Is there a gap in a qubit chain with the move 011 ↔ 110?

Each site of an infinite chain has the states |0⟩, |1⟩, and H = Σhᵢ, where hᵢ acts on 3 consecutive sites as P₁ + (1/2)P₂, with orthogonal projectors on
P₁: |011⟩ + |110⟩
P₂: the span of |001⟩, |100⟩, |111⟩
Bound Δ, the infimum of the positive spectrum over all finite defects and domain walls between zero-energy states.

All bounds are rounded outwards (lower ones down, upper ones up). The percentage width comes from the printed bounds, as does the percentage after “at least”, which is rounded down.

The moves conserve the count N(1). Up to period 3, the repeating patterns on which no term acts are 0 and 01.

Upper bounds. H maps a finite defect in such patterns only to other shapes and positions of it, and any positive level among these is at least Δ. A search of hundreds of defects for low levels gave these examples:
- …000 1 000… cannot move. On it H = 1.
- …000 1010… cannot move. On it H = 1/2.

On 4 sites, h₁+h₂ splits the strings on which it acts into connected classes:
0001 (and 3 more with this spectrum): 1/2
0011 0110 1100: [[2,1,0], [1,2,1], [0,1,2]]/2, characteristic polynomial (x − 1)(2x² − 4x + 1), eigenvalues (2 − √2)/2, 1, (2 + √2)/2
0111 1101 (and 1 more with this spectrum): [[2,1], [1,1]]/2, characteristic polynomial 4x² − 6x + 1, eigenvalues (3 − √5)/4, (3 + √5)/4
1001 (and 1 more with this spectrum): 1

On 5 sites, h₁+h₂+h₃ has these classes:
00001 (and 5 more with this spectrum): 1/2
00011 00110 01100 11000: [[2,1,0,0], [1,3,1,0], [0,1,3,1], [0,0,1,2]]/2, characteristic polynomial (2x − 1)(2x − 3)(4x² − 12x + 7), eigenvalues 1/2, (3 − √2)/2, 3/2, (3 + √2)/2
00100 (and 3 more with this spectrum): 1
00111 01101 11001 (and 2 more with this spectrum): [[3,1,0], [1,2,1], [0,1,3]]/2, eigenvalues 1/2, 3/2, 2
01011 01110 11010: [[1,1,0], [1,3,1], [0,1,1]]/2, characteristic polynomial (2x − 1)(4x² − 8x + 1), eigenvalues (2 − √3)/2, 1/2, (2 + √3)/2
10111 11101: [[2,1], [1,2]]/2, eigenvalues 1/2, 3/2
11111: 3/2

A short certificate, checked exactly, is M = 0.25{h₁,h₂} + 0.52{h₂,h₃} + 0.23{h₃,h₄} + 0.5{h₁,h₃} + 0.5{h₂,h₄} + {h₁,h₄} + ΣᵢΣ_P aᵢ(P) g(P) Pᵢ ≥ 0, where h = Σg(P) P:
projector | g | a₁, a₂, a₃, a₄ | g − Σa
P₁ | 1 | 0.27, 0.05, 0.05, 0.25 | 0.38
P₂ | 1/2 | 0.03, 0.03, 0.03, 0.03 | 0.38
The anticommutators have total weight 1 at each distance up to 3, as in H², and farther terms commute and have products ≥ 0. So the translates of M add up to at most H² − 0.38H, and Δ ≥ 0.38.

Lower bounds. Let εₘ be the least nonzero level of m consecutive terms with open ends. Terms more than 2 apart commute, so their products are ≥ 0, and ‖h‖ ≤ 1. Squaring the block and adding its translates, as Knabe did, then gives Δ ≥ (mεₘ − 2²)/(m − 2), which no length below makes positive. More flexibly, a semidefinite program makes Σᵢⱼhᵢhⱼ/(m − |i − j|) − γΣhᵢ/m + Y⊗1 − 1⊗Y ≥ 0 on the block, where Y acts on the excited states of m − 1 terms, within each class of strings that they connect. Over all translates Y cancels and only distant products are missing, so H² ≥ γH and Δ ≥ γ.
m | largest matrix | εₘ ≥ | in the class of | unknowns in Y | γ | seconds
3 | 4 | 0.1339 | 01011 | 18 | 0.249 | 0.07
4 | 6 | 0.2339 | 010111 | 48 | 0.499999 | 0.1
5 | 10 | 0.1909 | 0101011 | – | not run | 0.04
6 | 15 | 0.2457 | 01010111 | – | not run | 0.07
7 | 21 | 0.2192 | 010101011 | – | not run | 0.1
8 | 35 | 0.2489 | 0101010111 | – | not run | 0.2
9 | 56 | 0.2339 | 01010101011 | – | not run | 0.4

What mattered at m = 4. Each version of that inequality is limited by a worst block state (uncertified), whose products at distance 0, 1, … add up to about the best γ, in units of its energy.
version | % of its energy in the leading parts of h | products by distance | γ
Y = 0 | P₁: 60, P₂: 40 | 0.800, −0.382, −0.480, ≈0 | none
no products beyond distance 2 | P₂: 59, P₁: 41 | 0.707, −0.196, −0.196 | 0.313
full | P₂: 100 | 0.500, ≈0, ≈0, ≈0 | 0.499999

So 0.499999 ≤ Δ ≤ 1/2, a width of under 0.001% of the upper bound. The level ε₉ ≤ 0.2340, with 17, 21, 3, 9, ≈0, 9, 3, 21, 17% of its energy on successive terms, lies at least 53% below Δ: the ends put it inside the bulk gap.